Closed-form bounds for a nine-site piece of the square lattice in the Hubbard model

The sites, with one orbital each, lie on a square grid:

         1
 2   3   4   5   6
     7   8   9

The 10 nearest-neighbour bonds are 2–3–4–5–6, 7–8–9, 1–4, 3–7, 4–8 and 5–9. The Hamiltonian is H = −t Σ hᵢⱼ + U Σ nᵢ↑nᵢ↓, where hᵢⱼ = Σσ (c†ᵢσ cⱼσ + h.c.) hops along a bond. Here t = 1 and U = 4, so energies are in units of t.

We bracket E₀, the lowest energy of this finite lattice model with nine electrons, from the bond graph and its spectrum. Working figures are rounded, while bounds come from interval arithmetic.

Bounds are rounded outwards (lower ones down, upper ones up), and working figures to the nearest. Gaps and percentages come from the printed bounds, and a percentage after “at least” is rounded down.

The graph is bipartite, with the five sites 2, 4, 6, 7 and 9 on one sublattice and four on the other, so by Lieb's theorem the ground state has spin 1/2. Its adjacency matrix A has one zero eigenvalue, and the others are ±x, where y = x² solves y⁴ − 10y³ + 24y² − 18y + 4 = 0. So x = 2.6229, 1.4142, 0.8442 and 0.6387. Dropping the repulsion gives E₀ ≥ −2Σx ≥ −11.040.

At half filling the repulsion equals 2Σ(nᵢ − 1)². Give each site all of its repulsion and half of each hop. Its d neighbours act as one orbital with hopping √d/2, so that star's lowest energy is 1 − √(1 + d). With three of degree 1, two of degree 2, three of degree 3 and one of degree 4, E₀ ≥ −3×0.4143 − 2×0.7321 − 3×1.0000 − 1.2361 = −6.9432.

Langer and Mattis's bound splits H − 9 by spin, into two copies of Tσ + Σsᵢ(nᵢσ − ½), where Tσ is one spin's hopping and sᵢ = 2nᵢ,−σ − 1 = ±1 is conserved. With s the diagonal matrix of those signs, each is at least −½tr√(A² + 1 − (As + sA)). Changing sign on one sublattice reverses only the last term, so by concavity it can be dropped:
E₀ ≥ 9 − tr√(A² + 1) ≈ 9 − 2(2.8071 + 1.7320 + 1.3087 + 1.1866) − 1 = −6.0688, and the certified bound is E₀ ≥ −6.069.

Counting closed walks avoids the eigenvalues. From tr A² = 20, Jensen's inequality gives E₀ ≥ 9 − 9√(20/9 + 1) ≥ −7.156. The graph has 10 bonds, 17 two-bond paths, 26 three-bond paths, seven three-armed stars, two 4-cycles, eight tailed 4-cycles and one 6-cycle, so tr A⁴ = 2×10 + 4×17 + 8×2 = 104 and tr A⁶ = 2×10 + 12×17 + 6×26 + 12×7 + 48×2 + 12×8 + 12×1 = 668. The Gauss rule with these moments of y = x² has nodes at the roots of 134y² − 983y + 636, 0.7171 and 6.6187, with weights 6.7047 and 2.2953. It can only overestimate √(y + 1), whose fourth derivative is negative, so E₀ ≥ −6.122, which recovers 95% of the 1.087 that Jensen lost.

For upper bounds, let the two spins fill the negative levels of −A with opposite staggered potentials ±Δ. At Δ = 1.6, with ω = √(x² + Δ²), each eigenvalue ±x contributes −x²/ω to the hopping energy and Δ/ω to the total staggered moment.

x | eigenvalues | ω | x²/ω | Δ/ω
2.6229 | 2 | 3.072 | 2.239 | 0.521
1.4142 | 2 | 2.135 | 0.937 | 0.749
0.8442 | 2 | 1.809 | 0.394 | 0.884
0.6387 | 2 | 1.723 | 0.237 | 0.929
0.0000 | 1 | 1.600 | 0.000 | 1.000

The hopping energy is −7.614, and the moment per site is m = 0.7962. Each site's double occupancy is (1 − mᵢ²)/4, and uneven moments only lower the total, so this spin-density wave's repulsion is at most 9(1 − m²) ≈ 3.295, and E₀ ≤ −4.319. A self-consistent unrestricted determinant reaches −4.369, with |n↑ − n↓| = 0.88 (1, 2, 6), 0.81 (7, 9), 0.74 (8), 0.71 (3, 5) and 0.67 (4) on the sites in brackets.

A product of singlets puts the two-electron ground state on 1–4, 3–7, 5–6 and 8–9 (2 − √8 = −0.8284 each), and leaves one electron on site 2. The other six bonds average to zero, so E₀ ≤ −3.313.

With the unrestricted determinant, −6.069 ≤ E₀ ≤ −4.369, a gap of 39% of that state's binding energy from separate sites. A Lanczos vector over 15,876 determinants reaches −5.171, so at least 47% of that gap is on the upper side. Redoing the closed-form constructions at other U gives:

U | E₀ ≥ | ≤ spin-density wave | ≤ product of singlets | gap to the best of these
0.5 | −10.100 | −9.931 | −7.062 | 1.7%
1 | −9.275 | −8.838 | −6.246 | 4.9%
2 | −7.925 | −6.802 | −4.944 | 17%
8 | −4.037 | −2.393 | −1.888 | 69%
16 | −2.330 | −1.235 | −0.984 | 89%